Ground-state bootstrap of two coupled Kerr oscillators with one- and two-photon driving

Bosonic modes a and b have, with no cut-off on the number of quanta,
  H = a†²a² − 4a†a − 0.5(a†² + a²) + 2b†²b² − 3b†b + 0.5(b† + b) − (a†b + b†a).
Bound its lowest eigenvalue E₀ on both sides.

Bounds, including derived ones, are rounded outwards (lower ones down, upper ones up). Widths and growth factors come from the printed numbers.

Means are taken in a ground state, averaged over complex conjugation, so they are real. The equations of motion are
  [a, H] = 2a†a² − a† − 4a − b
  [b, H] = 4b†b² − a − 3b + 0.5
Stationarity, ⟨[O, H]⟩ = 0, gives
  O = a: 2⟨a†a²⟩ − 5⟨a⟩ − ⟨b⟩ = 0
  O = b: 4⟨b†b²⟩ − ⟨a⟩ − 3⟨b⟩ + 0.5 = 0
  O = a²: 4⟨a†a³⟩ − 6⟨a²⟩ − 2⟨a†a⟩ − 2⟨ab⟩ − 1 = 0
  O = a†b: −2⟨a†b†a²⟩ + 4⟨b†²ab⟩ − ⟨a†a⟩ + ⟨ab⟩ + ⟨b†a⟩ + ⟨b†b⟩ + 0.5⟨a⟩ = 0
  O = ab: 2⟨a†a²b⟩ + 4⟨b†ab²⟩ − ⟨a²⟩ − 7⟨ab⟩ − ⟨b†a⟩ − ⟨b²⟩ + 0.5⟨a⟩ = 0
No operator lowers the ground energy, so ⟨O†[H, O]⟩ ≥ 0:
  O = a: −2⟨a†²a²⟩ + ⟨a²⟩ + 4⟨a†a⟩ + ⟨b†a⟩ ≥ 0
  O = a†: 2⟨a†²a²⟩ − ⟨a²⟩ − ⟨b†a⟩ − 4 ≥ 0
  O = b: −4⟨b†²b²⟩ + ⟨b†a⟩ + 3⟨b†b⟩ − 0.5⟨b⟩ ≥ 0
  O = b†: 4⟨b†²b²⟩ − ⟨b†a⟩ + 5⟨b†b⟩ + 0.5⟨b⟩ − 3 ≥ 0
  O = a†a: 2⟨a²⟩ + ⟨b†a⟩ ≥ 0
  O = a†b: 2⟨a†²b†a²b⟩ − 4⟨a†b†²ab²⟩ + ⟨a†b†a²⟩ − ⟨b†a²b⟩ + 3⟨a†b†ab⟩ − ⟨b†²ab⟩ − 4⟨b†²b²⟩ − 0.5⟨a†ab⟩ + ⟨b†a⟩ − ⟨b†b⟩ − 0.5⟨b⟩ ≥ 0

By themselves, squares O†O with O above degree 2 add nothing, since their leading terms can't cancel. They count in the rows that impose both ⟨O†O⟩ ≥ 0 and ⟨O†[H, O]⟩ ≥ 0. The table has the least and greatest ⟨H⟩ that the constraints allow, for all O up to a degree, from exactly checked semidefinite duals. The width between them is relative to 2.35, the best upper bound's gain over the best coherent state, whose energy is about −11.646.

constraints | free moments | lower | upper | width | seconds
squares only | 37 | −14.12 | none | — | 0.05
both, degree 2 | 51 | −14.090 | −4.17 | 4.2 | 0.1
both, degree 3 | 120 | −13.9995 | −11.31 | 1.1 | 2
both, degree 4 | 228 | −13.997911 | −11.97 | 0.86 | 20

A trial state with 30 oscillator states a mode gives E₀ ≤ −13.997899. With constraints left out at degree 3, each bound's distance from the opposite end of the best interval, [−13.997911, −13.997899], grows by the factor in brackets:

restriction | lower | upper
O above degree 2 only annihilates | −14.050 (×33) | −4.40 (×3.6)
O above degree 2 has at most one creation operator | −14.019 (×13) | −4.82 (×3.4)
no O above degree 2 mixes modes | −14.019 (×13) | −8.96 (×1.9)
⟨O†[H, O]⟩ ≥ 0 only to degree 2, stationarity kept | −14.0064 (×5.3) | −4.92 (×3.4)
⟨O†O⟩ only to degree 2 | −14.055 (×36) | −10.60 (×1.3)

With ⟨H⟩ at most the trial state's energy, the constraints bound other means, beside uncertified values.

mean of | certified at degree 3 | an optimum with squares only
a†a | [3.1108, 3.1179] | 3.13
b†b | [1.5729, 1.5778] | 1.58
a†²a² | [7.770, 7.811] | 7.72
a† + a | [−3.365, −3.331] | −3.07
a†² + a² | [4.736, 4.763] | 4.80
a†b + b†a | [3.968, 3.982] | 3.93
a†b† + ab | [3.392, 3.417] | 3.38
a†b†ab | [4.710, 4.733] | 4.76

The best coherent state, rounded to a = −1.7 and b = −1.1, gives E₀ ≤ −11.639. The ratio ⟨a†²a²⟩/⟨a†a⟩² is in [0.7992, 0.8072], so the number distribution is narrower than Poisson's. The variance of a + a† is in [0.63, 0.91], below the vacuum's 1. The covariance of a†a and b†b is negative, in [−0.210, −0.159].